Onsager's bound for 20 ions in an anisotropic harmonic trap

20 classical point ions move in three dimensions, each of charge q = 1. A pair at distance r has the energy qq′/r, and the trap gives each particle (x² + 2y² + 9z²)/2. Enclose the lowest energy E₀.

Bounds are rounded outwards (lower ones down, upper ones up), and the balanced spring constants down. Gaps come from the printed bounds.

Onsager's idea is to smear each charge over a ball of radius a. By Newton's theorem that can only lower the repulsions, and it adds the self-energy 3q²/(5a). The result is a charged fluid, whose energy is convex in its density, so it can't lie below the fluid's equilibrium.

The fluid. A uniform ellipsoid with charge Q = 20 cancels the trap if its semi-axes have the product 3Q/12 = 5 and its depolarizing factors are 1/12, 1/6 and 3/4. The semi-axes X, Y, Z = 3.7904, 2.3111, 0.5708 balance spring constants of 0.9999, 1.9999, 8.9996, just below the true ones, which keeps the bound valid. Its energy is 0.9Q² R_F(X², Y², Z²) = 360 × 0.4663475 ≈ 167.8851, with Carlson's elliptic integral.

Smearing also raises a particle's trap energy by (6/5)qa². The two costs are least at a³ = (1/4)q, when the ball has the fluid's density, and then total 0.9q²/a. So a = 0.63, and with the unrounded a each particle costs 1.428661. Subtracting 28.5732 gives E₀ ≥ 139.311.

The best of 300 numerical descents gives 139.311 ≤ E₀ ≤ 140.194. Smearing adds 1.587 to each of its second moments Σqx², which the table compares with the fluid's.
axis | fluid's edge | farthest particle | fluid's moment | crystal's | smeared crystal's
x | 3.79 | 2.78 | 57.47 | 55.40 | 56.99
y | 2.31 | 1.55 | 21.36 | 19.03 | 20.62
z | 0.57 | 0.00 | 1.303 | 0 | 1.587

Overlapping balls account for 6.3% of the gap (uncertified, from unrounded values): 39 pairs within 1.26, the closest at 0.97. The rest is the smeared crystal's energy above the fluid's. Relative to the correlation energy, 27.69, by which the crystal undercuts the 167.8851 of the fluid, the gap is 3.2%. Other shapes, each at its best size, do no better:
smearing | lower bound | gap
hollow spheres | 137.88 | 8.4%
Gaussian clouds | 138.34 | 6.7%

By the virial theorem the trap holds a third of E₀, so in any ground state its energy is between 46.437 and 46.732.